Weighted clusters for the mixed-spin (1, 1/2) XY model on the two-sublattice body-centred cubic lattice, Δ = 0

Spins 1 (A sites) and 1/2 (B sites) sit on the infinite body-centred cubic lattice. Its 3D cell has two sites (A, B), and B(−1,0,0) is B shifted by (−1,0,0) cells. Each cell's eight bonds are equivalent, with J = 1: A–B, A–B(−1,0,0), A–B(0,−1,0), A–B(0,0,−1), A–B(−1,−1,0), A–B(−1,0,−1), A–B(0,−1,−1), A–B(−1,−1,−1).
H = Σ J (SˣᵢSˣⱼ + SʸᵢSʸⱼ + Δ SᶻᵢSᶻⱼ) counts each bond once, with Δ = 0 and ħ = 1. Bound the ground-state energy per site, e.

Bounds are rounded outwards (lower ones down, upper ones up), and the levels in the term-by-term sum down. Gaps and percentages come from the printed numbers.

Let t be the mean of ⟨SˣSˣ + SʸSʸ⟩ over the bonds and z that of ⟨SᶻSᶻ⟩ over the bonds. Then e = 4t. One bond splits by its total Sᶻ, with levels ±√0.5, 0. Term by term, e ≥ −4 × 0.7072 = −2.8288.

Any state bounds e from above. These repeat a unit along the given cell vectors, perhaps with commuting or disjoint gates on top, so that interval arithmetic can evaluate them on the infinite lattice.
optimized unit | repeated by | e ≤
two unentangled spins | (1,0,0) (0,1,0) (0,0,1) | −2 + 10⁻⁶
two spins with 8 commuting gates exp(−iθSᶻSᶻ), one a bond, in local axes | (1,0,0) (0,1,0) (0,0,1) | −2.0452
one 12-site cluster | (1,1,−1) (1,0,2) (1,−1,−1) | −2.0217
one 12-site cluster joined by four 3-site gates | (1,2,−1) (1,0,1) (1,−1,−1) | −2.0302

For Anderson's cluster bound, spread one cell's total couplings, 8 for t and 0 for z, over the matching terms in a cluster, to make an operator W. Averaged over its symmetry copies, ⟨W⟩ = 2e in the ground state, so e ≥ λ/2 for its lowest eigenvalue λ. The weights can be tuned, and other terms added with weights that cancel over equivalent places, since neither changes that average. These are six of 47 clusters tried with tuned weights, each the best trade-off of bound and simplicity in its size range, except V, picked as a weaker contrast:
I, A with one of its eight neighbours and one further site: A, B(−1,−1,−1), A(−1,−1,−1)
II, B with four of its eight neighbours: B, A, A(1,1,0), A(1,0,1), A(0,1,1)
III, B with five of its eight neighbours: B, A, A(1,1,1), A(1,0,0), A(0,1,0), A(0,0,1)
IV, a bond with seven of its 14 neighbours: A, B, A(1,1,1), B(−1,0,0), B(0,−1,0), B(0,0,−1), A(1,1,0), A(1,0,1), A(0,1,1)
V, A with its eight neighbours: A, B, B(−1,0,0), B(0,−1,0), B(0,0,−1), B(−1,−1,0), B(−1,0,−1), B(0,−1,−1), B(−1,−1,−1)
VI, a bond with eight of its 14 neighbours and one further site: A, B, A(1,1,1), B(−1,−1,−1), A(−1,−1,−1), B(−1,0,0), B(0,−1,0), B(0,0,−1), A(1,1,0), A(1,0,1), A(0,1,1)

The table has certified lower bounds on e, with the number of free weights in brackets. The gap is from a row's best bound to the best trial state's energy, relative to that energy's magnitude, 2.0452.
cluster | sites | bonds | equal weights | tuned weights | added one- and two-site terms | added three-site terms | gap | seconds
I | 3 | 2 | −2.4495 | none free | none free | not run | 20% | <0.1
II | 5 | 4 | −2.2361 | none free | none free | none free | 9.3% | 0.1
III | 6 | 5 | −2.1909 | −2.1909 (4) | −2.1909 (9) | −2.1909 (22) | 7.1% | 0.3
IV | 9 | 11 | −2.2388 | −2.1726 (8) | −2.1726 (15) | −2.1726 (44) | 6.2% | 3
V | 9 | 8 | −2.2361 | none free | none free | none free | 9.3% | 0.4
VI | 11 | 13 | −2.2270 | −2.1580 (12) | −2.1511 (29) | not run | 5.2% | 32
On VI, tuned weights close 38% of the gap from −2.2270 and added one- and two-site terms 3.8%. The 6 sites of III beat the 9 of V by 0.0452.

Number the sites of IV from 1 to 9. Each row's terms share its weight evenly.
for | terms | equal weight | mean in a ground state of that W | tuned weight
t | 1–2 | 8/11 | −0.521 | 4.9
t | 1–4, 1–5, 1–6 | 24/11 | −0.549 | 0.6
t | 2–3 | 8/11 | −0.555 | 0.6
t | 2–7, 2–8, 2–9 | 24/11 | −0.534 | 2.3
t | 4–9, 5–8, 6–7 | 24/11 | −0.611 | −0.4
z | 1–2 | 0 | −0.042 | −3.6
z | 1–4, 1–5, 1–6 | 0 | −0.082 | 0.6
z | 2–3 | 0 | −0.057 | 0.7
z | 2–7, 2–8, 2–9 | 0 | −0.050 | 1.9
z | 4–9, 5–8, 6–7 | 0 | −0.126 | 0.4
Equal weights let t be −0.611 on 4–9 but −0.521 on the equivalent 1–2. Tuning gives these two terms the weights −0.13 and 4.9, and both means become −0.543 in a mixture of the tuned W's lowest states. For total Sᶻ = 0, 1, 2, 3, 4, W's lowest levels are −4.3459, −4.3347, −4.2899, −4.1975, −4.0324, and no other sector goes below the least of them. With these rounded weights, interval Cholesky factorization proves W ≥ −4.3460, so e ≥ −2.1730. The table's −2.1726 comes from a separate certificate, with the weights tuned to seven decimals.

The best lower bound is the table's entry for VI with added one- and two-site terms, whose certificate isn't printed. So −2.1511 ≤ e ≤ −2.0452, which is 0.0452 to 0.1511 below the unentangled state's −2. Quantum Monte Carlo on 1024 sites at temperature 1/20 gives an uncertified −2.0539 ± 0.0006, 92% of the way from the lower bound to the upper.
uncertified mean | optimum of cluster VI | best trial state | difference × coefficient in e
t | −0.5378 | −0.5113 | 0.1060
z | −0.0457 | −0.0223 | 0.0000
The last column adds up to 0.1060, which differs from cluster VI's gap of 0.1059 owing to rounding.

Retuning cluster IV, without added terms, at other values of Δ gives these bounds, beside its uncertified means:
Δ | e ≥ | t | z
−0.6 | −2.0652 | −0.54 | −0.04
−0.4 | −2.0986 | −0.54 | −0.04
−0.2 | −2.1347 | −0.54 | −0.05
0.2 | −2.2128 | −0.54 | −0.05
0.4 | −2.2552 | −0.54 | −0.05
0.8 | −2.3486 | −0.54 | −0.06
Used as a trial state at another Δ, the original ground state has energy e + (4z)(Δ), which can't be below that row's bound. Since e ≤ −2.0452, Δ = 0.8 gives z ≥ (−2.3486 + 2.0452)/3.2 ≥ −0.095 and Δ = −0.6 gives z ≤ (−2.0652 + 2.0452)/(−2.4) ≤ 0.009.